Bounds on the charge gap of 2,3-naphthoquinodimethane in the Pariser–Parr–Pople model

The molecule is C₁₂H₁₀, with the SMILES C=C1C=C2C=CC=CC2=CC1=C. Its 12 carbons, numbered in that order, have one π orbital each, and the 13 bonds are 1–2–…–12, 2–11 and 4–9. The Hamiltonian is H = −t Σ hᵢⱼ + U Σ nᵢ↑nᵢ↓ + Σ Vᵢⱼ(nᵢ − 1)(nⱼ − 1), where hᵢⱼ = Σσ (c†ᵢσ cⱼσ + h.c.) hops along a bond. Here t = 2.4 eV and U = 11.13 eV. The geometry is idealized as flat, with bonds of 1.4 Å, regular rings and radial bonds from the rings. The last sum has each pair of atoms once. At r Å apart, Vᵢⱼ is the Mataga–Nishimoto form U/(1 + Ur/14.4) rounded to 0.01 eV, which at the shortest distances gives 5.35 eV at 1.40 Å, 3.87 eV at 2.425 Å and 3.52 eV at 2.80 Å.

E(N) is the lowest energy of this finite lattice model with N π electrons and any spin. We bound Δ = E(13) + E(11) − 2E(12), the model's ionization energy less its electron affinity.

Bounds are rounded outwards (lower ones down, upper ones up). Differences and percentages come from the printed numbers.

The Hückel levels are ±5.6881, ±4.4244, ±3.2881, ±2.8065, ±2.0244 and ±0.4065 eV, so 12 free electrons close a shell below a gap of 0.8130 eV. Atom by atom, the frontier orbitals are (0.49, 0.08, −0.39, −0.15, 0.22, 0.19, −0.19, −0.22, 0.15, 0.39, −0.08, −0.49) at −0.4065 eV and (0.49, −0.08, −0.39, 0.15, 0.22, −0.19, −0.19, 0.22, 0.15, −0.39, −0.08, 0.49) at 0.4065 eV. The interaction alone is least for occupations such as 111111111110, 111111111111 and 211111111111, with 11, 12 and 13 electrons. The graph is bipartite, so particle–hole symmetry gives E(13) = E(11) + 11.13 eV.

energy | N = 11 | N = 12 | N = 13 | second difference
free electrons | −36.8695 | −37.2760 | −36.8695 | 0.8130
least interaction energy | 0 | 0 | 11.13 | 11.13
best determinant found (upper bounds) | −22.622 | −20.593 | −11.492 | 7.072
Lanczos vector (upper bounds) | −25.262 | −22.816 | −14.132 | 6.238

The Lanczos vectors have spins 1/2, 0 and 1/2. To prove Δ > 0, lower bounds on E(11) and E(13) must add up to more than 2×(−22.816) = −45.632 eV. For each N we minimize ⟨H⟩ over moments for which ⟨A†B⟩ is a positive semidefinite matrix and ⟨A†(Σnᵢ − N)⟩ = 0, averaging over the symmetry (1↔12, 2↔11, 3↔10, 4↔9, 5↔8, 6↔7), and verify the dual solution in interval arithmetic. For N = 11 and 13 every multiplet has a member with total Sᶻ = ½, so that is fixed too. Rung 0 draws A and B from 1, cᵢσ, nᵢ, nᵢ↑nᵢ↓, cᵢ↑cᵢ↓ and the spins Sᵢ, and each later rung adds a family, all together with adjoints, spin-rotated images and i ↔ j.

rung | added | most moments | seconds | E(11) ≥ | E(12) ≥ | E(13) ≥ | Δ ≥ | Δ ≤
0 | – | 468 | 1.3 | −37.945 | −37.276 | −26.815 | −19.128 | 35.158
1 | nᵢ↓cᵢ↑ on the 12 atoms | 672 | 2.0 | −29.821 | −26.969 | −18.691 | −2.880 | 14.544
2 | c†ᵢσ cⱼσ′ and cᵢσ cⱼσ′ on the 13 bonds | 1974 | 25 | −27.845 | −25.155 | −16.715 | 1.072 | 10.916
3 | Sᶻᵢcⱼ↑ + S⁻ᵢcⱼ↓ on the 13 bonds | 2744 | 47 | −27.001 | −24.091 | −15.871 | 2.760 | 8.788
4 | nᵢcⱼ↑ on the 13 bonds | 4030 | 125 | −26.739 | −23.871 | −15.609 | 3.284 | 8.348

Rung 2 is the first to prove Δ > 0. By the last, 12 electrons are favoured over both 11 and 13 for every chemical potential between −22.816 + 26.739 = 3.923 and −15.609 + 22.816 = 7.207 eV. From rung 2 on, the interaction provably widens the free gap of 0.8130 eV. The last brackets on the three energies are 1.477, 1.055 and 1.477 eV wide, which makes that on Δ 5.064 eV wide, or 81% of the trial states' |Δ|.

Rung 3 gives these bounds when it is told less about the sector.

rung 3 with | E(11) ≥ | E(12) ≥ | E(13) ≥ | Δ ≥ | Δ ≤
no condition on Sᶻ | −27.128 | −24.091 | −15.998 | 2.506 | 8.788
only ⟨Σnᵢ⟩ = N | −27.128 | −24.091 | −15.998 | 2.506 | 8.788

These are some of the last rung's uncertified moments, with the symmetry-averaged trial states' in brackets.

moment | N = 11 | N = 12 | N = 13
⟨n₁⟩ | 0.872 (0.851) | 1.000 (1.000) | 1.128 (1.149)
⟨n₂⟩ | 0.950 (0.971) | 1.000 (1.000) | 1.050 (1.029)
⟨n₃⟩ | 0.894 (0.870) | 1.000 (1.000) | 1.107 (1.130)
⟨n₄⟩ | 0.952 (0.950) | 1.000 (1.000) | 1.048 (1.050)
⟨n₅⟩ | 0.921 (0.941) | 1.000 (1.000) | 1.079 (1.059)
⟨n₆⟩ | 0.911 (0.918) | 1.000 (1.000) | 1.089 (1.082)
Σ⟨nᵢ↑nᵢ↓⟩ | 1.351 (1.550) | 1.720 (1.806) | 2.351 (2.550)

For the plain Hubbard model on the same graph, in units of t, rung 2 gives:

model | E(11) | E(12) | E(13) | Δ ≥ | trial Δ | Δ ≤
Hubbard, U = 1t | [−13.270, −13.064] | [−13.028, −12.784] | [−12.270, −12.064] | 0.028 | 0.440 | 0.928
Hubbard, U = 2t | [−11.754, −11.165] | [−11.140, −10.518] | [−9.754, −9.165] | −0.472 | 0.706 | 1.950
Hubbard, U = 4t | [−9.696, −8.463] | [−8.427, −7.250] | [−5.696, −4.463] | −0.892 | 1.574 | 3.928